# Completing a square for each off-diagonal term: 4 electrons in 3 orbitals of the cation CN=N[SiH2+] with its N3–Si bond stretched to 3.65 Å

The cation CH₅N₂Si⁺ (SMILES CN=N[SiH2+], with its heavy atoms numbered from the left), with its N3–Si bond stretched from 1.65 to 3.65 Å. Bond lengths in Å: N2–N3 1.21. We keep 4 electrons in 3 localized RHF/cc-pVDZ orbitals, and freeze the other 34. Filled in the mean field: 1 = sp(N2) − sp(N3), 2 = sp(Si). Empty: 3 = π*(N2–N3).

H = Σ h_pq E_pq + ½ Σ (pq|rs) (E_pq E_rs − δ_qr E_ps), where E_pq = a†_p↑ a_q↑ + a†_p↓ a_q↓. It is defined by these rounded integrals, in units of 10 millihartree, with h_pq = h_qp and (pq|rs) = (qp|rs) = (rs|pq). Any others are zero.
h11 = −187, h22 = −119, h33 = −135, h12 = 1, h13 = −6, h23 = −5
(11|11) = 64, (11|22) = 14, (11|33) = 50, (22|22) = 43, (22|33) = 18, (33|33) = 59
(13|13) = 12, (23|23) = 2
(11|13) = 10, (11|23) = 5, (22|13) = −2, (22|23) = −4, (33|12) = −1, (33|13) = −5, (33|23) = 6
(12|13) = 1, (13|23) = −1

Proved bounds are rounded outwards, the gaps between them come from the printed numbers, and a number after “at most” is rounded up. Means, estimates and other approximate numbers below are rounded one at a time, so a list of them can miss its exact total in the last digit, and one that shows as zero may just be small. The bounds and gains that are used to compare choices come from unrounded coefficients, so a proof with rounded ones can differ from them. Choices that are combined are tuned again together, so their gains do not simply add.

The aim is to bound the lowest energy E with two up and two down electrons from below, by using the Cauchy–Schwarz inequality to trade every term that moves electrons for terms that only count them.

## A trial state

H is small enough to diagonalize numerically, so we use the ground state and its energy to choose a short trial state, allowing up to nine configurations and 30 determinants in all. For an upper bound, mix these configurations, where |↑2↓⟩ means a†_1↑ a†_2↑ a†_2↓ a†_3↓ acting on the vacuum, and so on:
φ1 = |220⟩
φ2 = |022⟩
φ3 = |↑2↓⟩ − |↓2↑⟩
φ4 = |202⟩
The determinant |220⟩ has the energy −2·187 − 2·119 + 64 + 43 + 4·14 = −449. By the Slater–Condon rules, the lower triangle of ⟨φi|H + 449|φj⟩ is
φ1: 0
φ2: 12, 111
φ3: 0, −30, 112
φ4: 2, 0, 0, 104
Take ψ = 100 φ1 − 11 φ2 − 3 φ3 − 2 φ4. Then ⟨ψ|H + 449|ψ⟩ = −14325 and ⟨ψ|ψ⟩ = 10143, so E ≤ −449 − 14325/10143 ≤ −450.41.

## The terms to pay for

Write a1 = a_1↑ and b1 = a_1↓, x1 = a1†a1 and y1 = b1†b1 for their occupations, x1′ = 1 − x1, and so on. Let D be the part of H that is diagonal in these occupations. The ground state can be taken even or odd under reversing all spins. Then a term and its mirror image have the same mean, so we add their coefficients, and we average over each determinant and its mirror image. Measured from −449, D has the values
|220⟩ 0, |2↑↓⟩ 19, |↑2↓⟩ 44, |↑↓2⟩ 68, |202⟩ 104, |022⟩ 111

The amplitude of a single hop can depend on the other occupations. Wherever the hop can act, we can rewrite it by using x + x′ = 1 and the fixed numbers of electrons: the x′ add up to 1 and the y′ add up to 1. We choose the form whose pieces will be cheapest, which usually means factors that are rarely 1 in ψ:
a2†a1: 2 − 2 y3 becomes 2 y3′
a3†a1: −12 + 20 y1 − 4 x2 − 4 y2 − 10 y3 becomes −30 y1′ − 6 y2′
a3†a2: −10 + 8 x1 + 10 y1 − 8 y2 + 12 y3 becomes 2 y1′ + 20 y2′

The rest of H is then Σ t (X + X†), with these terms.

| term | X | t | 2t ⟨X⟩ in ψ |
| --- | --- | --- | --- |
| 1 | a1†b3†b1a2 | 2 | 0.00 |
| 2 | a1†b3†b1a3 | 12 | 0.02 |
| 3 | a2†b3†b1a1 | 2 | 0.00 |
| 4 | a2†b3†b1a3 | −2 | 0.00 |
| 5 | a2†b3†b2a3 | 2 | 0.00 |
| 6 | a3†b3†b1a1 | 12 | −2.60 |
| 7 | a3†b3†b1a2 | −2 | 0.00 |
| 8 | a3†b3†b2a2 | 2 | −0.08 |
| 9 | y3′a2†a1 | 2 | 0.00 |
| 10 | y1′a3†a1 | −30 | −0.20 |
| 11 | y2′a3†a1 | −6 | 0.00 |
| 12 | y1′a3†a2 | 2 | 0.00 |
| 13 | y2′a3†a2 | 20 | 0.00 |

## Choosing how to factor each term

If X = ±A†B, and α and β are positive with αβ ≥ t², then
α A†A + β B†B + t (X + X†) = (αA ± tB)†(αA ± tB)/α + (β − t²/α) B†B ≥ 0.
So the term can be traded for −α A†A − β B†B, which is diagonal. In a state where these two have the means p and q, the best ratio is α/β = q/p, and the trade costs 2|t| √(pq). We want the factoring with the smallest pq, among those with at most two fermion operators in each factor. To estimate p and q, use ψ, adding 0.001 to the probability of every determinant, without normalizing again, so that none is free.

Term 2, a1†b3†b1a3:
(b3a1)†(b1a3): ⟨x1y3⟩ ≈ 0.0053 and ⟨x3y1⟩ ≈ 0.0053, which costs about 0.13
−(b1†a1)†(b3†a3): ⟨x1y1′⟩ ≈ 0.003 and ⟨x3y3′⟩ ≈ 0.003, which costs about 0.07
(a3†a1)†(b3†b1): ⟨x1x3′⟩ ≈ 0.98979 and ⟨y1y3′⟩ ≈ 0.98979, which costs about 23.75
(b1†b3)†(a1†a3): ⟨y1′y3⟩ ≈ 0.016 and ⟨x1′x3⟩ ≈ 0.016, which costs about 0.38
−(a3†b3)†(a1†b1): ⟨x3′y3⟩ ≈ 0.003 and ⟨x1′y1⟩ ≈ 0.003, which costs about 0.07
(a3†b1†)†(a1†b3†): ⟨x3′y1′⟩ ≈ 0.002 and ⟨x1′y3′⟩ ≈ 0.002, which costs about 0.05
Take (a3†b1†)†(a1†b3†).

Term 6, a3†b3†b1a1:
(b3a3)†(b1a1): ⟨x3y3⟩ ≈ 0.0163 and ⟨x1y1⟩ ≈ 0.9903, which costs about 3.05
−(b1†a3)†(b3†a1): ⟨x3y1′⟩ ≈ 0.014 and ⟨x1y3′⟩ ≈ 0.988, which costs about 2.82
(a1†a3)†(b3†b1): ⟨x1′x3⟩ ≈ 0.0158 and ⟨y1y3′⟩ ≈ 0.9898, which costs about 3.00
(b1†b3)†(a3†a1): ⟨y1′y3⟩ ≈ 0.0158 and ⟨x1x3′⟩ ≈ 0.9898, which costs about 3.00
−(a1†b3)†(a3†b1): ⟨x1′y3⟩ ≈ 0.014 and ⟨x3′y1⟩ ≈ 0.988, which costs about 2.82
(a1†b1†)†(a3†b3†): ⟨x1′y1′⟩ ≈ 0.0129 and ⟨x3′y3′⟩ ≈ 0.9869, which costs about 2.71
Take (a1†b1†)†(a3†b3†).

Term 10, y1′a3†a1:
(b1†a3)†(b1†a1): ⟨x3y1′⟩ ≈ 0.0139 and ⟨x1y1′⟩ ≈ 0.0029, which costs about 0.38
−(a1†b1†)†(a3†b1†): ⟨x1′y1′⟩ ≈ 0.0129 and ⟨x3′y1′⟩ ≈ 0.0019, which costs about 0.30
(y1′)†(a3†a1): ⟨y1′⟩ ≈ 0.01582 and ⟨x1x3′⟩ ≈ 0.98979, which costs about 7.51
(a1†a3)†(y1′): ⟨x1′x3⟩ ≈ 0.0158 and ⟨y1′⟩ ≈ 0.0158, which costs about 0.95
Take −(a1†b1†)†(a3†b1†).

Term 11, y2′a3†a1:
(b2†a3)†(b2†a1): ⟨x3y2′⟩ ≈ 0.0024 and ⟨x1y2′⟩ ≈ 0.0024, which costs about 0.03
−(a1†b2†)†(a3†b2†): ⟨x1′y2′⟩ ≈ 0.001 and ⟨x3′y2′⟩ ≈ 0.001, which costs about 0.01
(y2′)†(a3†a1): ⟨y2′⟩ ≈ 0.0034 and ⟨x1x3′⟩ ≈ 0.9898, which costs about 0.70
(a1†a3)†(y2′): ⟨x1′x3⟩ ≈ 0.0158 and ⟨y2′⟩ ≈ 0.0034, which costs about 0.09
Take −(a1†b2†)†(a3†b2†).

## Balancing the squares

Factor the other terms by the same rule. The bound will be the lowest value of what is left of D, so no determinant may be lowered too far. Each proof is tuned with a small margin for rounding and a slight preference for small α and β, which can lower its bound a little. With the ratios that suit ψ, |↑2↓⟩ would be left at about −10.2. Shifting the ratios numerically, to make the lowest value as high as possible, gives these.

| term | t | X | α A†A | β B†B | slack in ψ |
| --- | --- | --- | --- | --- | --- |
| 1 | 2 | (a2†b1†)†(a1†b3†) | 6.6 x2′y1′ | 0.61 x1′y3′ | 0.00 |
| 2 | 12 | (a3†b1†)†(a1†b3†) | 12 x3′y1′ | 12 x1′y3′ | 0.04 |
| 3 | 2 | (a1†b1†)†(a2†b3†) | 0.48 x1′y1′ | 8.4 x2′y3′ | 0.01 |
| 4 | −2 | (a3†b1†)†(a2†b3†) | x3′y1′ | 4 x2′y3′ | 0.00 |
| 5 | 2 | (a3†b2†)†(a2†b3†) | 2 x3′y2′ | 2 x2′y3′ | 0.00 |
| 6 | 12 | (a1†b1†)†(a3†b3†) | 97.6 x1′y1′ | 1.48 x3′y3′ | 0.02 |
| 7 | −2 | (a2†b1†)†(a3†b3†) | 115 x2′y1′ | 0.04 x3′y3′ | 0.04 |
| 8 | 2 | (a2†b2†)†(a3†b3†) | 81 x2′y2′ | 0.05 x3′y3′ | 0.00 |
| 9 | 2 | −(a1†b3†)†(a2†b3†) | x1′y3′ | 4 x2′y3′ | 0.00 |
| 10 | −30 | −(a1†b1†)†(a3†b1†) | 14.16 x1′y1′ | 63.6 x3′y1′ | 0.03 |
| 11 | −6 | −(a1†b2†)†(a3†b2†) | 10 x1′y2′ | 3.6 x3′y2′ | 0.00 |
| 12 | 2 | −(a2†b1†)†(a3†b1†) | 6.6 x2′y1′ | 0.61 x3′y1′ | 0.00 |
| 13 | 20 | −(a2†b2†)†(a3†b2†) | 23.6 x2′y2′ | 16.95 x3′y2′ | 0.01 |

What is left of D is
|220⟩ −1.57, |2↑↓⟩ −1.475, |↑2↓⟩ −1.41, |↑↓2⟩ −1.1, |202⟩ −0.6, |022⟩ −1.24
Its lowest value gives E ≥ −449 − 1.57 = −450.57. That is at most 0.16 below the upper bound. The slacks in the table account for 0.15, and determinants that are left above the lowest for 0.00. Rounding accounts for the remaining 0.01.

## Looking for better squares

No ratios can do much better with these squares, because they can't rule out a mixture of determinants with about these probabilities, each including its mirror image, in which the terms lower the energy by as much as the squares allow:
|220⟩ 0.976, |2↑↓⟩ 0.0016, |↑2↓⟩ 0.0065, |↑↓2⟩ 0.00058, |202⟩ 0.00058, |022⟩ 0.015
These are rounded, and any under 0.000001 are left out, so they may not add up to exactly 1.

A new square can help only if it rules that mixture out.
- Another factoring can help only if its pq is smaller for the mixture.
- Putting 1 = a†a + aa† between A† and B, for any spin orbital, gives factors with one more fermion operator, which lower fewer determinants.
- A square of two products lets its term lower the energy, whatever its sign in ψ. If the term doesn't really lower the energy, add a third product that cancels the other two on ψ. Its cross terms change other terms' coefficients.

For each term, we scan all the other factorings, and all the ways to insert 1 just once in its present factoring, to find which cost least for the mixture. We also scan the terms' factors for a third product that cancels well. The candidates are the most promising few of each kind, judged by their costs and by the terms' signs in ψ.

With the best unrounded ratios, the squares so far give about −450.55. Here are the candidates that the scan picks, with costs from the unrounded probabilities, and each with the rise from that when all the ratios are balanced again (computed, not proved).
1. Factor some of term 1 as −(a2†b3)†(a1†b1). Its cost for the mixture goes from 0.00 to 0.01. Rise: 0.00.
2. Square a3†b1† + a1†b3† + 0.55 a1†b1† for term 2. That term's full cost for the mixture is 0.08, and it contributes 0.02 in ψ. Rise: 0.08.
3. Factor some of term 4 as −(a3†b3)†(a2†b1). Its cost for the mixture goes from 0.01 to 0.01. Rise: 0.00.
4. Square a3†b1† − a2†b3† + 0.27 a1†b1† for term 4. That term's full cost for the mixture is 0.01, and it contributes 0.00 in ψ. Rise: 0.00.
5. Square a1†b1† + a3†b1† + 2.7 a1†b3† for term 10. That term's full cost for the mixture is 0.41, and it contributes −0.20 in ψ. Rise: 0.08.
We add them in turn, largest rise first, and keep up to four that each gain more than 0.03 plus 6% of the gap to the upper bound, both alone and on top of those already kept. If together they close less than 15% of that gap, we keep none.
Take candidate 2, for a bound of about −450.47.

We scan again, and try five candidates, but none raises the bound by as much as 0.01 (computed, not proved).

## The improved proof

With |A|² = A†A, subtract
27.3|a3†b1† + a1†b3† + 0.55 a1†b1†|², which takes 27.3 x3′y1′ + 27.3 x1′y3′ + 8.25825 x1′y1′ from D
That leaves t = −15.3 for term 2 and t = 0.03 for term 10.

| term | t | X | α A†A | β B†B | slack in ψ |
| --- | --- | --- | --- | --- | --- |
| 1 | 2 | (a2†b1†)†(a1†b3†) | 3.78 x2′y1′ | 1.06 x1′y3′ | 0.00 |
| 2 | −15.3 | (a3†b1†)†(a1†b3†) | 15.3 x3′y1′ | 15.3 x1′y3′ | 0.00 |
| 3 | 2 | (a1†b1†)†(a2†b3†) | 0.44 x1′y1′ | 9.1 x2′y3′ | 0.01 |
| 4 | −2 | (a3†b1†)†(a2†b3†) | 1.64 x3′y1′ | 2.45 x2′y3′ | 0.00 |
| 5 | 2 | (a3†b2†)†(a2†b3†) | 2 x3′y2′ | 2 x2′y3′ | 0.00 |
| 6 | 12 | (a1†b1†)†(a3†b3†) | 103 x1′y1′ | 1.4 x3′y3′ | 0.01 |
| 7 | −2 | (a2†b1†)†(a3†b3†) | 121 x2′y1′ | 0.04 x3′y3′ | 0.04 |
| 8 | 2 | (a2†b2†)†(a3†b3†) | 83 x2′y2′ | 0.05 x3′y3′ | 0.00 |
| 9 | 2 | −(a1†b3†)†(a2†b3†) | 1.64 x1′y3′ | 2.45 x2′y3′ | 0.00 |
| 10 | 0.03 | −(a1†b1†)†(a3†b1†) | 0.01 x1′y1′ | 0.11 x3′y1′ | 0.00 |
| 11 | −6 | −(a1†b2†)†(a3†b2†) | 9.23 x1′y2′ | 3.91 x3′y2′ | 0.00 |
| 12 | 2 | −(a2†b1†)†(a3†b1†) | 3.78 x2′y1′ | 1.06 x3′y1′ | 0.00 |
| 13 | 20 | −(a2†b2†)†(a3†b2†) | 21.2 x2′y2′ | 18.87 x3′y2′ | 0.01 |

What is left of D is
|220⟩ −1.49, |2↑↓⟩ −1.39, |↑2↓⟩ −1.355, |↑↓2⟩ −0.895, |202⟩ −0.2, |022⟩ −0.70825
Its lowest value gives E ≥ −449 − 1.49 = −450.49. That is at most 0.08 below the upper bound. The slacks in the table account for 0.07, the squares of three products for 0.00, and determinants that are left above the lowest for 0.01.

## Result

So −450.49 ≤ E ≤ −450.41 is proved for this Hamiltonian. The window is 0.08 wide (about 0.80 millihartree), against the 1.41 by which the upper bound lies below the lowest determinant. Diagonalizing in floating point gives E ≈ −450.44, which isn't part of the proof.

# The same method for 4 electrons in 3 orbitals of the cation CN=N[SiH2+] with its N3–Si bond stretched to 3.05 Å

The cation CH₅N₂Si⁺ (SMILES CN=N[SiH2+], with its heavy atoms numbered from the left), with its N3–Si bond stretched from 1.65 to 3.05 Å. Bond lengths in Å: N2–N3 1.21. We keep 4 electrons in 3 localized RHF/cc-pVDZ orbitals, and freeze the other 34. Filled in the mean field: 1 = sp(N2) − sp(N3), 2 = sp(Si). Empty: 3 = π*(N2–N3). Only the repulsion integrals that round to at least 20 millihartree in size are kept, and the mean field of the others is included in h.

H = Σ h_pq E_pq + ½ Σ (pq|rs) (E_pq E_rs − δ_qr E_ps), where E_pq = a†_p↑ a_q↑ + a†_p↓ a_q↓. It is defined by these rounded integrals, in units of 10 millihartree, with h_pq = h_qp and (pq|rs) = (qp|rs) = (rs|pq). Any others are zero.
h11 = −191, h22 = −130, h33 = −140, h12 = 3, h13 = −3, h23 = −8
(11|11) = 63, (11|22) = 18, (11|33) = 48, (22|22) = 42, (22|33) = 24, (33|33) = 55
(13|13) = 12, (23|23) = 4
(11|13) = 10, (11|23) = 8, (22|13) = −3, (22|23) = −5, (33|12) = −2, (33|13) = −5, (33|23) = 9
(12|13) = 2

The aim is to bound the lowest energy E with two up and two down electrons from below, by using the Cauchy–Schwarz inequality to trade every term that moves electrons for terms that only count them.

## A trial state

H is small enough to diagonalize numerically, so we use the ground state and its energy to choose a short trial state, allowing up to nine configurations and 30 determinants in all. For an upper bound, mix these configurations, where |↑2↓⟩ means a†_1↑ a†_2↑ a†_2↓ a†_3↓ acting on the vacuum, and so on:
φ1 = |220⟩
φ2 = |022⟩
φ3 = |↑2↓⟩ − |↓2↑⟩
φ4 = |202⟩
The determinant |220⟩ has the energy −2·191 − 2·130 + 63 + 42 + 4·18 = −465. By the Slater–Condon rules, the lower triangle of ⟨φi|H + 465|φj⟩ is
φ1: 0
φ2: 12, 110
φ3: 2, −28, 112
φ4: 4, 0, 0, 89
Take ψ = 50 φ1 − 6 φ2 − 2 φ3 − 2 φ4. Then ⟨ψ|H + 465|ψ⟩ = −4308 and ⟨ψ|ψ⟩ = 2548, so E ≤ −465 − 4308/2548 ≤ −466.69.

## The terms to pay for

The ground state can be taken even or odd under reversing all spins. Then a term and its mirror image have the same mean, so we add their coefficients, and we average over each determinant and its mirror image. Measured from −465, D has the values
|220⟩ 0, |2↑↓⟩ 20, |↑2↓⟩ 44, |↑↓2⟩ 65, |202⟩ 89, |022⟩ 110

The amplitude of a single hop can depend on the other occupations. Wherever the hop can act, we can rewrite it by using x + x′ = 1 and the fixed numbers of electrons: the x′ add up to 1 and the y′ add up to 1. We choose the form whose pieces will be cheapest, which usually means factors that are rarely 1 in ψ:
a2†a1: 6 − 4 x3 − 4 y3 becomes −2 y1′ − 2 y2′ + 2 y3′
a3†a1: −6 + 20 y1 − 6 x2 − 6 y2 − 10 y3 becomes −28 y1′ − 2 y2′ + 2 y3′
a3†a2: −16 + 12 x1 + 16 y1 − 10 y2 + 18 y3 becomes 4 y1′ + 30 y2′ + 2 y3′

The rest of H is then Σ t (X + X†), with these terms.

| term | X | t | 2t ⟨X⟩ in ψ |
| --- | --- | --- | --- |
| 1 | a1†b3†b1a2 | 4 | 0.00 |
| 2 | a1†b3†b1a3 | 12 | 0.04 |
| 3 | a2†b3†b1a1 | 4 | 0.00 |
| 4 | a2†b3†b2a3 | 4 | 0.00 |
| 5 | a3†b3†b1a1 | 12 | −2.83 |
| 6 | a3†b3†b2a2 | 4 | −0.31 |
| 7 | y1′a2†a1 | −2 | 0.00 |
| 8 | y2′a2†a1 | −2 | 0.00 |
| 9 | y3′a2†a1 | 2 | 0.00 |
| 10 | y1′a3†a1 | −28 | −0.26 |
| 11 | y2′a3†a1 | −2 | 0.00 |
| 12 | y3′a3†a1 | 2 | −0.16 |
| 13 | y1′a3†a2 | 4 | 0.00 |
| 14 | y2′a3†a2 | 30 | 0.00 |
| 15 | y3′a3†a2 | 2 | 0.00 |

## Choosing how to factor each term

Term 2, a1†b3†b1a3:
(b3a1)†(b1a3): ⟨x1y3⟩ ≈ 0.007 and ⟨x3y1⟩ ≈ 0.007, which costs about 0.17
−(b1†a1)†(b3†a3): ⟨x1y1′⟩ ≈ 0.0036 and ⟨x3y3′⟩ ≈ 0.0036, which costs about 0.09
(a3†a1)†(b3†b1): ⟨x1x3′⟩ ≈ 0.986 and ⟨y1y3′⟩ ≈ 0.986, which costs about 23.66
(b1†b3)†(a1†a3): ⟨y1′y3⟩ ≈ 0.0187 and ⟨x1′x3⟩ ≈ 0.0187, which costs about 0.45
−(a3†b3)†(a1†b1): ⟨x3′y3⟩ ≈ 0.0036 and ⟨x1′y1⟩ ≈ 0.0036, which costs about 0.09
(a3†b1†)†(a1†b3†): ⟨x3′y1′⟩ ≈ 0.0026 and ⟨x1′y3′⟩ ≈ 0.0026, which costs about 0.06
Take (a3†b1†)†(a1†b3†).

Term 5, a3†b3†b1a1:
(b3a3)†(b1a1): ⟨x3y3⟩ ≈ 0.0197 and ⟨x1y1⟩ ≈ 0.9867, which costs about 3.35
−(b1†a3)†(b3†a1): ⟨x3y1′⟩ ≈ 0.0161 and ⟨x1y3′⟩ ≈ 0.9832, which costs about 3.02
(a1†a3)†(b3†b1): ⟨x1′x3⟩ ≈ 0.0187 and ⟨y1y3′⟩ ≈ 0.9857, which costs about 3.26
(b1†b3)†(a3†a1): ⟨y1′y3⟩ ≈ 0.0187 and ⟨x1x3′⟩ ≈ 0.9857, which costs about 3.26
−(a1†b3)†(a3†b1): ⟨x1′y3⟩ ≈ 0.0161 and ⟨x3′y1⟩ ≈ 0.9832, which costs about 3.02
(a1†b1†)†(a3†b3†): ⟨x1′y1′⟩ ≈ 0.01513 and ⟨x3′y3′⟩ ≈ 0.98216, which costs about 2.93
Take (a1†b1†)†(a3†b3†).

Term 10, y1′a3†a1:
(b1†a3)†(b1†a1): ⟨x3y1′⟩ ≈ 0.01613 and ⟨x1y1′⟩ ≈ 0.00357, which costs about 0.42
−(a1†b1†)†(a3†b1†): ⟨x1′y1′⟩ ≈ 0.0151 and ⟨x3′y1′⟩ ≈ 0.0026, which costs about 0.35
(y1′)†(a3†a1): ⟨y1′⟩ ≈ 0.0187 and ⟨x1x3′⟩ ≈ 0.9857, which costs about 7.60
(a1†a3)†(y1′): ⟨x1′x3⟩ ≈ 0.0187 and ⟨y1′⟩ ≈ 0.0187, which costs about 1.05
Take −(a1†b1†)†(a3†b1†).

Term 12, y3′a3†a1:
(b3†a3)†(b3†a1): ⟨x3y3′⟩ ≈ 0.0036 and ⟨x1y3′⟩ ≈ 0.9832, which costs about 0.24
−(a1†b3†)†(a3†b3†): ⟨x1′y3′⟩ ≈ 0.0026 and ⟨x3′y3′⟩ ≈ 0.9822, which costs about 0.20
(y3′)†(a3†a1): ⟨y3′⟩ ≈ 0.986 and ⟨x1x3′⟩ ≈ 0.986, which costs about 3.94
(a1†a3)†(y3′): ⟨x1′x3⟩ ≈ 0.0187 and ⟨y3′⟩ ≈ 0.9857, which costs about 0.54
Take −(a1†b3†)†(a3†b3†).

## Balancing the squares

Factor the other terms by the same rule. With the ratios that suit ψ, |2↑↓⟩ would be left at about −49.8. Shifting the ratios numerically, to make the lowest value as high as possible, gives these.

| term | t | X | α A†A | β B†B | slack in ψ |
| --- | --- | --- | --- | --- | --- |
| 1 | 4 | (a2†b1†)†(a1†b3†) | 32 x2′y1′ | 0.5 x1′y3′ | 0.00 |
| 2 | 12 | (a3†b1†)†(a1†b3†) | 12 x3′y1′ | 12 x1′y3′ | 0.08 |
| 3 | 4 | (a1†b1†)†(a2†b3†) | 4.46 x1′y1′ | 3.59 x2′y3′ | 0.06 |
| 4 | 4 | (a3†b2†)†(a2†b3†) | 4 x3′y2′ | 4 x2′y3′ | 0.00 |
| 5 | 12 | (a1†b1†)†(a3†b3†) | 88.8 x1′y1′ | 1.63 x3′y3′ | 0.03 |
| 6 | 4 | (a2†b2†)†(a3†b3†) | 42 x2′y2′ | 0.39 x3′y3′ | 0.13 |
| 7 | −2 | −(a1†b1†)†(a2†b1†) | 0.17 x1′y1′ | 24 x2′y1′ | 0.00 |
| 8 | −2 | −(a1†b2†)†(a2†b2†) | 17 x1′y2′ | 0.24 x2′y2′ | 0.00 |
| 9 | 2 | −(a1†b3†)†(a2†b3†) | 3.35 x1′y3′ | 1.2 x2′y3′ | 0.01 |
| 10 | −28 | −(a1†b1†)†(a3†b1†) | 18.67 x1′y1′ | 42 x3′y1′ | 0.07 |
| 11 | −2 | −(a1†b2†)†(a3†b2†) | 27 x1′y2′ | 0.15 x3′y2′ | 0.00 |
| 12 | 2 | −(a1†b3†)†(a3†b3†) | 22 x1′y3′ | 0.19 x3′y3′ | 0.06 |
| 13 | 4 | −(a2†b1†)†(a3†b1†) | 32 x2′y1′ | 0.5 x3′y1′ | 0.00 |
| 14 | 30 | −(a2†b2†)†(a3†b2†) | 48.2 x2′y2′ | 18.68 x3′y2′ | 0.08 |
| 15 | 2 | −(a2†b3†)†(a3†b3†) | 13 x2′y3′ | 0.31 x3′y3′ | 0.30 |

What is left of D is
|220⟩ −2.52, |2↑↓⟩ −2.31, |↑2↓⟩ −2.175, |↑↓2⟩ −1, |202⟩ −1.44, |022⟩ −2.1
Its lowest value gives E ≥ −465 − 2.52 = −467.52. That is at most 0.83 below the upper bound. The slacks in the table account for 0.82, and determinants that are left above the lowest for 0.01.

## Looking for better squares

No ratios can do much better with these squares, because they can't rule out a mixture of determinants with about these probabilities, each including its mirror image, in which the terms lower the energy by as much as the squares allow:
|220⟩ 0.919, |2↑↓⟩ 0.041, |↑2↓⟩ 0.015, |↑↓2⟩ 0.00022, |202⟩ 0.0080, |022⟩ 0.017
These are rounded, and any under 0.000001 are left out, so they may not add up to exactly 1.

With the best unrounded ratios, the squares so far give about −467.46. Here are the candidates that the scan picks, with costs from the unrounded probabilities, and each with the rise from that when all the ratios are balanced again (computed, not proved).
1. Square a3†b1† + a1†b3† + 0.67 a1†b1† for term 2. That term's full cost for the mixture is 0.18, and it contributes 0.04 in ψ. Rise: 0.19.
2. Factor some of term 10 as (b1†a3)†(b1†a1). Its cost for the mixture goes from 0.62 to 0.62. Rise: 0.00.
3. Square a1†b1† + a3†b1† + 2 a1†b3† for term 10. That term's full cost for the mixture is 0.62, and it contributes −0.26 in ψ. Rise: 0.19.
4. Factor some of term 14 as (b2†a3)†(b2†a2). Its cost for the mixture goes from 0.77 to 0.78. Rise: 0.00.
5. Square a2†b2† − a3†b2† + 0.04 a3†b3† for term 14. That term's full cost for the mixture is 0.77, and it contributes 0.00 in ψ. Rise: 0.25.
Take candidates 1 and 5, for a bound of about −467.01.

We scan again, and try five candidates, but none raises the bound by as much as 0.01 (computed, not proved).

## The improved proof

With |A|² = A†A, subtract
26.8|a2†b2† − a3†b2† + 0.04 a3†b3†|², which takes 26.8 x2′y2′ + 26.8 x3′y2′ + 0.04288 x3′y3′ from D
12|a3†b1† + a1†b3† + 0.67 a1†b1†|², which takes 12 x3′y1′ + 12 x1′y3′ + 5.3868 x1′y1′ from D
That leaves t = 0 for term 2, t = 2.928 for term 6, t = −11.92 for term 10, t = 3.2 for term 14 and t = 0.928 for term 15.

| term | t | X | α A†A | β B†B | slack in ψ |
| --- | --- | --- | --- | --- | --- |
| 1 | 4 | (a2†b1†)†(a1†b3†) | 22 x2′y1′ | 0.73 x1′y3′ | 0.00 |
| 3 | 4 | (a1†b1†)†(a2†b3†) | 6.05 x1′y1′ | 2.65 x2′y3′ | 0.09 |
| 4 | 4 | (a3†b2†)†(a2†b3†) | 4 x3′y2′ | 4 x2′y3′ | 0.00 |
| 5 | 12 | (a1†b1†)†(a3†b3†) | 94.5 x1′y1′ | 1.53 x3′y3′ | 0.01 |
| 6 | 2.928 | (a2†b2†)†(a3†b3†) | 52 x2′y2′ | 0.17 x3′y3′ | 0.02 |
| 7 | −2 | −(a1†b1†)†(a2†b1†) | 0.17 x1′y1′ | 24 x2′y1′ | 0.00 |
| 8 | −2 | −(a1†b2†)†(a2†b2†) | 10 x1′y2′ | 0.4 x2′y2′ | 0.00 |
| 9 | 2 | −(a1†b3†)†(a2†b3†) | 6.5 x1′y3′ | 0.62 x2′y3′ | 0.01 |
| 10 | −11.92 | −(a1†b1†)†(a3†b1†) | 5.53 x1′y1′ | 25.7 x3′y1′ | 0.01 |
| 11 | −2 | −(a1†b2†)†(a3†b2†) | 36 x1′y2′ | 0.12 x3′y2′ | 0.00 |
| 12 | 2 | −(a1†b3†)†(a3†b3†) | 34 x1′y3′ | 0.12 x3′y3′ | 0.01 |
| 13 | 4 | −(a2†b1†)†(a3†b1†) | 22 x2′y1′ | 0.73 x3′y1′ | 0.00 |
| 14 | 3.2 | −(a2†b2†)†(a3†b2†) | 11 x2′y2′ | 0.94 x3′y2′ | 0.02 |
| 15 | 0.928 | −(a2†b3†)†(a3†b3†) | 4.8 x2′y3′ | 0.18 x3′y3′ | 0.18 |

What is left of D is
|220⟩ −2.04288, |2↑↓⟩ −1.965, |↑2↓⟩ −1.83, |↑↓2⟩ 8, |202⟩ −1.2, |022⟩ −1.6368
Its lowest value gives E ≥ −465 − 2.04288 = −467.04288. That is at most 0.36 below the upper bound. The slacks in the table account for 0.35, the squares of three products for 0.00, and determinants that are left above the lowest for 0.01.

## Result

So, rounding outwards, −467.05 ≤ E ≤ −466.69 is proved for this Hamiltonian. The window is 0.36 wide (about 3.6 millihartree), against the 1.69 by which the upper bound lies below the lowest determinant. Diagonalizing in floating point gives E ≈ −466.73, which isn't part of the proof.